The equation of state of the Hubbard model on the chain

Spin-½ electrons move on an infinite one-dimensional lattice. The bonds are j–(j+1). Each site has two bonds.

  H = −Σ_bonds t T_ij + Σ_sites U d_i,

with T_ij = Σ_σ (c†_iσ c_jσ + h.c.), n_i = n_i↑ + n_i↓ and d_i = n_i↑ n_i↓. Here t = 1 and U = 4. Let e(n) be the ground-state energy per site at n electrons per site. What do bounds on it prove about the chemical potential, the charge gap at n = 1 and phase separation?

Bounds are rounded outwards (lower ones down, upper ones up), and the lines' intercepts down; a tiny safety margin can shift even round values. Percentages come from the printed numbers.

Lower bounds come from Anderson's argument. In a symmetry-averaged state equivalent terms have equal means, so one cell of H − μ Σ n_i has the same mean as any cluster operator h with the same total coefficient for each type of term. That mean is at least the lowest level of h over all particle numbers. The coefficients are optimized on the sites 0 1 2 3, and then on 0 1 2 3 4 5 6 7, there with T_ij and S_i·S_j allowed on further pairs (S_i the spin at i), in 8 s a point. Upper bounds are from matrix-product states of bond dimension up to 56. The gap between the two is given relative to the energy that the upper bound gains over uncorrelated sites, filled at random so as to minimize just the on-site terms.

At n = 1, with sites numbered from 1 as listed, the coefficients on four sites, at μ = 2.46, round to
  h = −0.5(T_12 + T_34)/2 − 0.5 T_23 + 0.35(d_1 + d_4)/2 + 3.65(d_2 + d_3)/2 − 0.41(n_1 + n_4)/2 − 2.05(n_2 + n_3)/2.
With 0, 1, 2, … electrons the lowest levels are about 0.00, −1.57, −2.63, −2.91, −3.140, −3.141, −3.098, −2.27, −0.92. The proved minimum gives e ≥ −3.1406 + 2.46 = −0.6806. A separate certificate, not shown, has less rounded coefficients, and its own minimum over all particle numbers gives −0.6802.

The table's other lower bounds, including all those on 8 sites, come from separate certificates that are not shown. Unless stated otherwise, what follows uses the better lower bound in each row. Each certificate holds at every density, as a line of slope μ below e(n).
n | lower bound, 4 sites | lower bound, 8 sites | upper bound | uncorrelated sites | gap | the better bound's line
1/5 | −0.4001 | −0.3867 | −0.3796 | 0 | 1.9% | −0.0283 − 1.792n
1/4 | −0.5001 | −0.4751 | −0.4622 | 0 | 2.8% | −0.0704 − 1.619n
1/3 | −0.6231 | −0.5967 | −0.5842 | 0 | 2.1% | −0.1371 − 1.379n
1/2 | −0.8547 | −0.7808 | −0.7577 | 0 | 3.0% | −0.4308 − 0.7n
2/3 | −0.9012 | −0.8434 | −0.8204 | 0 | 2.8% | −0.8214 − 0.033n
3/4 | −0.9000 | −0.8350 | −0.8055 | 0 | 3.7% | −1.036 + 0.268n
4/5 | −0.8696 | −0.8071 | −0.7811 | 0 | 3.3% | −1.3127 + 0.632n
1 | −0.6802 | −0.5916 | −0.5736 | 0 | 3.1% | −2.6286 + 2.037n
5/4 | 0.1000 | 0.1650 | 0.1945 | 1.0000 | 3.7% | −4.505 + 3.736n
Exactly, e(0) = 0 and e(2) = 4.

Since e is convex, its slopes on either side of n lie between those of any chords to a lower and a higher density. The best chords give:
  n = 1/5: μ ≥ (−0.3867 − 0)/0.2 ≥ −1.94 and μ ≤ (−0.4622 + 0.3867)/0.05 ≤ −1.51
  n = 1/4: μ ≥ (−0.4751 − 0)/0.25 ≥ −1.91 and μ ≤ (−0.5842 + 0.4751)/(1/12) ≤ −1.30
  n = 1/3: μ ≥ (−0.5967 + 0.4622)/(1/12) ≥ −1.62 and μ ≤ (−0.7577 + 0.5967)/(1/6) ≤ −0.96
  n = 1/2: μ ≥ (−0.7808 + 0.5842)/(1/6) ≥ −1.18 and μ ≤ (−0.8204 + 0.7808)/(1/6) ≤ −0.23
  n = 2/3: μ ≥ (−0.8434 + 0.7577)/(1/6) ≥ −0.52 and μ ≤ (−0.8055 + 0.8434)/(1/12) ≤ 0.46
  n = 3/4: μ ≥ (−0.8350 + 0.8204)/(1/12) ≥ −0.18 and μ ≤ (−0.5736 + 0.8350)/0.25 ≤ 1.05
  n = 4/5: μ ≥ (−0.8071 + 0.8204)/(2/15) ≥ 0.09 and μ ≤ (−0.5736 + 0.8071)/0.2 ≤ 1.17
  n = 1: μ ≥ (−0.5916 + 0.7811)/0.2 ≥ 0.94 and μ ≤ (0.1945 + 0.5916)/0.25 ≤ 3.15
  n = 5/4: μ ≥ (0.1650 + 0.5736)/0.25 ≥ 2.95 and μ ≤ (4 − 0.1650)/0.75 ≤ 5.12
The charge gap at n = 1, the jump of the slope, is at most 3.15 − 0.94 = 2.21. Chords cannot show that it is positive.

If two densities coexist, e is linear between them. That rules out these pairs, and any that enclose them:
  0 and 1/3: mixed with weights 2/5 and 3/5, they have energy at least −0.3581, but e(1/5) ≤ −0.3796;
  1/4 and 1/2: mixed with weights 2/3 and 1/3, they have energy at least −0.5770, but e(1/3) ≤ −0.5842;
  1/3 and 2/3: mixed with weights 1/2 and 1/2, they have energy at least −0.7201, but e(1/2) ≤ −0.7577;
  1/2 and 3/4: mixed with weights 1/3 and 2/3, they have energy at least −0.8170, but e(2/3) ≤ −0.8204;
  2/3 and 1: mixed with weights 3/5 and 2/5, they have energy at least −0.7427, but e(4/5) ≤ −0.7811;
  4/5 and 5/4: mixed with weights 5/9 and 4/9, they have energy at least −0.3751, but e(1) ≤ −0.5736;
  1 and 2: mixed with weights 3/4 and 1/4, they have energy at least 0.5563, but e(5/4) ≤ 0.1945.

At a given μ the density minimizes e − μn. A line a + sn and a trial value Φ of e − μn then require a + (s − μ)n ≤ Φ.
  At μ = −0.5 the state with n = 1/2 reaches −0.5077, so n ≥ (−0.5077 + 0.1371)/(−1.379 + 0.5) ≥ 0.42 and n ≤ (−0.5077 + 0.8214)/(−0.033 + 0.5) ≤ 0.68.
  At μ = 0.5 the state with n = 4/5 reaches −1.1811, so n ≥ (−1.1811 + 0.8214)/(−0.033 − 0.5) ≥ 0.67 and n ≤ (−1.1811 + 2.6286)/(2.037 − 0.5) ≤ 0.95.
  At μ = 1.5 the state with n = 1 reaches −2.0736, so n ≥ (−2.0736 + 1.3127)/(0.632 − 1.5) ≥ 0.87 and n ≤ (−2.0736 + 2.6286)/(2.037 − 1.5) ≤ 1.04.
  At μ = 2.5 the state with n = 1 reaches −3.0736, so n ≥ (−3.0736 + 2.6286)/(2.037 − 2.5) ≥ 0.96 and n ≤ (−3.0736 + 4.5050)/(3.736 − 2.5) ≤ 1.16.